A particle in a polyomino of 21 squares

· A B C · · ·
D E F G H I J
K L M N · O P
· Q R S T U ·

A to U are unit squares. Bound the lowest eigenvalue λ of the continuum −∇² in the lettered region, with ψ = 0 on its walls. How much does λ rise when one square is removed?

Bounds, including those on each rise, are rounded outwards (lower ones down, upper ones up). Gaps and rises come from the printed bounds.

Enlarging the region lowers λ, so the enclosing 7×4 box gives λ ≥ π²(1/49 + 1/16) ≥ 0.8182. Rounding it into a disc of the same area 21 also lowers it (Faber–Krahn), so λ ≥ 2.4048²π/21 ≥ 0.8651. Along a wall-to-wall chord of length ℓ, the kinetic energy is at least π²/ℓ² per unit probability. Summed over the axis-parallel chords through a point, 1/ℓ² is 1/49 + 1/16 = 65/784 in E, F and G; 1/25 + 1/16 = 41/400 in Q, R and S; 1/16 + 1/16 = 1/8 in L, M and N; 1/49 + 1/9 = 58/441 in I; 1/25 + 1/9 = 34/225 in U; 1/16 + 1/9 = 25/144 in A, B and C; and no less in D, H, J, K, O, P and T. So λ ≥ 65π²/784 ≥ 0.8182.

The inscribed 3×4 rectangle ABCEFGLMNQRS gives λ ≤ 25π²/144 ≤ 1.714. A better trial state mixes the normalized ground states of two rectangles, each extended by zero: u₁ on ABCEFGLMNQRS (3×4, level 1.714) and u₂ on DEFGKLMN (4×2, level 3.085). Where they overlap, (∫uᵢuⱼ, ∫∇uᵢ·∇uⱼ) is (0.756, 0.934) for u₁u₂. These are rounded to the safe side, and ψ = 5u₁ + u₂ has ∫ψ² ≥ 33.56 and ∫|∇ψ|² ≤ 55.275, so λ ≤ 1.648.

Hersch's method gives each shared edge its own number p, and adds p∫ψ² over that edge to the energy on one side and −p∫ψ² on the other, which changes nothing in total. Each square then separates into intervals with these Robin coefficients at their ends (∞ at walls), and λ is at least the lowest square's level. The table gives each interval's two coefficients and its ground state, with rounded constants and coordinates measured within the square, and adds up the exact levels, each rounded down.

square | x ends: ground state | y ends: ground state | level ≥
A | (∞, −0.27): sin(1.38x) | (−1.17, ∞): sinh(0.726(1−y)) | 1.896 − 0.528 = 1.368
B | (0.27, 0.51): cos(0.849x − 0.31) | (−0.77, ∞): sin(0.812(1−y)) | 0.720 + 0.659 = 1.379
C | (−0.51, ∞): sin(1.15(1−x)) | (−0.98, ∞): sin(0.244(1−y)) | 1.333 + 0.059 = 1.392
D | (∞, −1.34): sinh(1.05x) | (0, ∞): cos(πy/2) | −1.093 + 2.467 = 1.374
E | (1.34, −0.25): sin(0.740x + 0.50) | (0, 1.17): cos(0.910y) | 0.548 + 0.827 = 1.375
F | (0.25, 0.57): cos(0.864x − 0.28) | (0.01, 0.77): cos(0.787y − 0.013) | 0.747 + 0.619 = 1.366
G | (−0.57, 2.91): sin(0.615(1−x) + 0.21) | (0.23, 0.98): cos(1.00y − 0.23) | 0.378 + 1.001 = 1.379
H | (−2.91, 1.84): cosh(2.91(1−x) + 0.74) | (∞, ∞): sin(πy) | −8.491 + 9.869 = 1.378
I | (−1.84, 0.81): cosh(1.87(1−x) + 0.46) | (1.67, ∞): sin(2.22(1−y)) | −3.515 + 4.912 = 1.397
J | (−0.81, ∞): sin(0.741(1−x)) | (−0.71, ∞): sin(0.906(1−y)) | 0.548 + 0.821 = 1.369
K | (∞, −1.34): sinh(1.05x) | (∞, 0): sin(πy/2) | −1.093 + 2.467 = 1.374
L | (1.34, −0.25): sin(0.740x + 0.50) | (1.17, 0): cos(0.910(1−y)) | 0.548 + 0.827 = 1.375
M | (0.25, 0.57): cos(0.864x − 0.28) | (0.81, −0.01): cos(0.787y − 0.80) | 0.747 + 0.619 = 1.366
N | (−0.57, ∞): sin(1.09(1−x)) | (0.58, −0.23): cos(0.440y − 0.92) | 1.184 + 0.193 = 1.377
O | (∞, 1.67): sin(2.22x) | (−0.82, −1.67): cosh(1.88y − 0.47) | 4.912 − 3.536 = 1.376
P | (−1.67, ∞): sinh(1.52(1−x)) | (∞, 0.71): sin(1.92y) | −2.300 + 3.702 = 1.402
Q | (∞, −0.27): sin(1.38x) | (∞, −1.17): sinh(0.726y) | 1.896 − 0.528 = 1.368
R | (0.27, 0.64): cos(0.905x − 0.29) | (∞, −0.81): sin(0.741y) | 0.819 + 0.548 = 1.367
S | (−0.64, 2.91): sin(0.480(1−x) + 0.16) | (∞, −0.58): sin(1.08y) | 0.230 + 1.159 = 1.389
T | (−2.91, 1.72): cosh(2.91(1−x) + 0.68) | (∞, ∞): sin(πy) | −8.494 + 9.869 = 1.375
U | (−1.72, ∞): sinh(1.58(1−x)) | (∞, 0.82): sin(1.97y) | −2.497 + 3.864 = 1.367

Hence λ ≥ 1.366, set by F and M. Subdividing tightens this. Each row below uses the optimal p on its grid for the lower bound, and Rayleigh–Ritz with piecewise biquadratic functions for the upper one. Graded parts grow as 1:3:5:… from both ends.

parts per side | numbers p | functions | lower | upper | gap/upper | time
1 | 29 | 58 | 1.372 | 1.453 | 5.6% | 8 ms
2 equal | 142 | 284 | 1.398 | 1.443 | 3.1% | 20 ms
4 equal | 620 | 1240 | 1.417 | 1.439 | 1.5% | 60 ms
8 equal | 2584 | 5168 | 1.4278 | 1.4374 | 0.67% | 0.2 s
8 graded | 2584 | 5168 | 1.4318 | 1.4366 | 0.33% | 0.2 s
16 graded | 10544 | 21088 | 1.4350 | 1.4365 | 0.10% | 1.2 s

The certificate's 1.366 closes 88% of the gap between Faber–Krahn's 0.8651 and the upper bound 1.4365.

Removing a square can only raise λ. The same method encloses the new level, here for seven of the squares, favouring the well-occupied ones, beside the (uncertified) probability that each held before. Rises are measured from [1.4350, 1.4365].

removed | probability | lower | upper | rise
E | 13% | 2.381 | 2.388 | 65% to 67%
F | 22% | 3.071 | 3.081 | 113% to 115%
L | 13% | 2.361 | 2.368 | 64% to 66%
M | 21% | 3.049 | 3.060 | 112% to 114%
N | 6.2% | 2.015 | 2.021 | 40% to 41%
Q | 1.9% | 1.691 | 1.695 | 17% to 19%
R | 4.5% | 1.819 | 1.824 | 26% to 28%